Two electrons in an elliptic quantum dot in a magnetic field

Two electrons in a trap with frequencies 1 and 2, and a magnetic field of cyclotron frequency 0.5, have the relative Hamiltonian H = p² + ¼[1.0625x² + 4.0625y²] − 0.25L + λ/r on ℝ², in oscillator units, with λ = 9 and L the angular momentum. E₁ ≤ E₂ ≤ … are its singlet levels that are even under inversion.

Bounds, including ρ, are rounded outwards (lower ones down, upper ones up), and the starting bound on E₁₁ is lowered by a further 0.001. Gaps come from the printed numbers.

At λ = 0 the modes have frequencies ½[√(3² + 0.5²) ∓ √(1² + 0.5²)], so the levels 0.96167(i + ½) + 2.07971(j + ½), with i + j even, begin with 1.5207 at (0, 0), 3.4440 at (2, 0), 4.5621 at (1, 1), 5.3674 at (4, 0), 5.6801 at (0, 2), 6.4854 at (3, 1), 7.2907 at (6, 0), 7.6035 at (2, 2), 8.4088 at (5, 1), 8.7215 at (1, 3) and 9.2141 at (8, 0). The tangent 9/r ≥ 13.5/2.64 − 4.5r²/2.64³ takes 0.97827 off each squared trap frequency, leaving modes 0.1416 and 1.8093. So E₁ ≥ 6.089 from 5.1136 + 0.5 × 0.1416 + 0.5 × 1.8093 and E₂ ≥ 6.372 from 5.1136 + 2.5 × 0.1416 + 0.5 × 1.8093.

Trial functions are rᵏ exp(ilθ) exp(−0.35r²), with θ the angle from the x axis and |l| ≤ k ≤ D, where the two lowest powers of l = 0 enter only as 1 + λr to keep ⟨H²⟩ finite. H sends rᵏ to (l² − k²)rᵏ⁻² + λrᵏ⁻¹ + (1.4k + 1.4 − 0.25l)rᵏ + (0.525625 − 0.75 cos²θ)rᵏ⁺², and between l = −2, 0 and 2, cos²θ has diagonal 1/2, 1/2, 1/2 and couplings 1/4 and 1/4.

Levels rise with λ, and if Eₙ₊₁ ≥ ρ, a state with mean η < ρ and variance σ² proves Eₙ ≥ η − σ²/(ρ − η). So start from E₁₁ ≥ 9.213, and raise λ while the Ritz value of E₁₀ (D = 28) stays under that.
λ | Ritz values just below η | η − σ²/(ρ − η) | from here on
0.75 | 6.90, 7.64, 7.97, 8.75 | 9.1414 − (1.2×10⁻¹⁰)/(9.213 − 9.1414) | E₁₀ ≥ 9.141
1.5 | 6.79, 7.32, 7.98, 8.33 | 9.0722 − (2.6×10⁻¹⁰)/(9.141 − 9.0722) | E₉ ≥ 9.072
2.75 | 6.75, 7.47, 8.01, 8.54 | 8.9288 − (6.3×10⁻¹⁰)/(9.072 − 8.9288) | E₈ ≥ 8.928
3.5 | 6.49, 7.12, 7.83, 8.37 | 8.8667 − (1.2×10⁻⁹)/(8.928 − 8.8667) | E₇ ≥ 8.866
4.5 | 6.31, 6.96, 7.61, 8.27 | 8.8247 − (6.3×10⁻¹⁰)/(8.866 − 8.8247) | E₆ ≥ 8.824
5.5 | 5.45, 6.81, 7.41, 8.09 | 8.6998 − (1.6×10⁻¹¹)/(8.824 − 8.6998) | E₅ ≥ 8.699
6.75 | 6.00, 7.39, 7.94 | 8.6781 − (1.7×10⁻¹⁰)/(8.699 − 8.6781) | E₄ ≥ 8.678
8.5 | 6.71, 8.14 | 8.6348 − (2.0×10⁻¹¹)/(8.678 − 8.6348) | E₃ ≥ 8.634

At λ = 9, take ρ = 8.634. On the lowest two Ritz vectors, each negative eigenvalue μ of H − ρ against (H − ρ)² gives one of Lehmann's lower bounds ρ + 1/μ, from E₂ down. E₁'s gap is relative to its Coulomb shift 5.38.
D | functions | E₂ | E₁ | σ² for E₁ | gap | time
4 | 12 | [6.79, 8.78] | ≤ 7.045 | 0.57 | – | 9 ms
6 | 24 | [6.97, 8.49] | [5.30, 6.93] | 0.12 | 30% | 10 ms
8 | 40 | [7.73, 8.37] | [6.886, 6.905] | 0.018 | 0.35% | 20 ms
12 | 84 | [8.315, 8.337] | [6.90221, 6.90236] | 0.00023 | 0.0028% | 50 ms
16 | 144 | [8.33511, 8.33540] | [6.9023321, 6.9023333] | 1.8×10⁻⁶ | 2.2×10⁻⁵% | 70 ms
24 | 312 | [8.335390243, 8.335390259] | [6.902333089, 6.902333090] | 4.9×10⁻¹¹ | 1.9×10⁻⁸% | 0.20 s
Neither 3.4440 nor 6.372 could have served as Temple's ρ for E₁. E₁'s trial state has weights 0.0007, 0.0102, 0.1029, 0.4303, 0.3474, 0.0923, 0.0143, 0.0016, 0.0002 in l = −6, −4, −2, 0, 2, 4, 6, 8, 10, and under 0.0001 in each other l.